An exciton in a polarizable monolayer in a magnetic field

The Rytova–Keldysh attraction with screening length r₀ = 5 is v = ∫₀^∞ e^(−t) dt/√(r² + 25t²). In excitonic units the relative motion in the continuum plane has H = −½∇² + V, with V = −v + 0.125r² for equal masses and zero pseudomomentum in a field B = 1. Enclose E, the second level with angular momentum m = 1.

Bounds are rounded outwards (lower ones down, upper ones up), and coefficients so as to lower each tangent and raise the parabola. Gaps and percentages come from the printed numbers.

On radial functions, with measure r dr, H = −½(d²/dr² + (1/r)d/dr) + 0.5/r² + V. Near 0, v ≈ 0.2 ln(5.615/r) + 0.04r, and far out v ≈ 1/r − 25/r³. Since V ≥ −1/r, the Coulomb level with one node, n = 5/2, gives E ≥ −1²/(2·2.5²) = −2/25. V is convex in 1/r, so it lies above its tangent at r = 2.2, 1.704 − 2.98/r. Hence E ≥ 1.704 − 2.98²/(2·2.5²) ≥ 0.993. V is concave in r², so it lies below the parabola −0.2943 + 0.1344r² that touches at r = 2.7. Its frequency is ω = √0.2688, so E ≤ −0.2943 + 4ω ≤ 1.7796.

Some values, each from the unrounded v:
r | r·v | V | tangent | parabola
0.08 | 0.0683 | −0.853 | −35.5 | −0.293
0.3 | 0.179 | −0.586 | −8.23 | −0.282
0.6 | 0.281 | −0.424 | −3.26 | −0.246
1 | 0.379 | −0.254 | −1.28 | −0.160
2 | 0.538 | 0.231 | 0.214 | 0.243
3 | 0.637 | 0.913 | 0.711 | 0.915
4 | 0.705 | 1.82 | 0.959 | 1.86
6 | 0.793 | 4.37 | 1.21 | 4.54
10 | 0.881 | 12.4 | 1.41 | 13.1

Temple's E ≥ ⟨H⟩ − variance/(ρ − ⟨H⟩) needs a floor ρ under all but two levels of m = 1. The tangent at r = 2.6, with n = 7/2, gives 2.441 − 4.753²/(2·3.5²) ≥ 1.518, which is below E. Counting nodes in a staircase below V gives ρ = 2.72.

Lehmann's and Ritz's bounds from r (1 + αr)exp(−αr), with a geometric sequence of α chosen afresh in each row. The moments (uncertified) are Ritz's, and the variance is that of the mixture with the highest Temple bound. Gaps are relative to the last ⟨v⟩.
functions | first α | ratio | ⟨r⟩ | ⟨v⟩ | variance | lower | upper | gap/⟨v⟩ | seconds, given the α
2 | 1.4 | 1.2 | 2.45 | 0.285 | 0.63 | 1.13 | 1.95 | 3.1 | 0.02
3 | 1.7 | 1.2 | 2.47 | 0.270 | 0.22 | 1.58 | 1.81 | 0.88 | 0.02
4 | 2 | 1.2 | 2.37 | 0.274 | 0.16 | 1.64 | 1.78 | 0.54 | 0.02
6 | 2 | 1.2 | 2.57 | 0.261 | 0.027 | 1.724 | 1.752 | 0.11 | 0.03
9 | 1 | 1.2 | 2.54 | 0.261 | 0.0025 | 1.7385 | 1.7406 | 0.0080 | 0.04
13 | 0.9 | 1.2 | 2.54 | 0.261 | 2.5e-4 | 1.74012 | 1.74031 | 7.3e-4 | 0.05
18 | 1 | 1.2 | 2.54 | 0.261 | 5.5e-5 | 1.740247 | 1.740288 | 1.6e-4 | 0.07

So 1.740247 ≤ E ≤ 1.740288. Half of the variance comes from r < 0.70 with two functions, and from r < 3.7 with 18. Relative to ⟨v⟩, the earlier lower bounds fall short of the best upper one by 697% (Coulomb) and 286% (tangent).

Varying r₀:
r₀ | tangent | parabola | lower | upper
1.75 | 0.881 | 1.698 | 1.61168 | 1.61186
3.5 | 0.95 | 1.7486 | 1.69657 | 1.69676
5 | 0.993 | 1.7796 | 1.74024 | 1.74029
7 | 1.031 | 1.81 | 1.77916 | 1.77936
14 | 1.099 | 1.866 | 1.84926 | 1.84946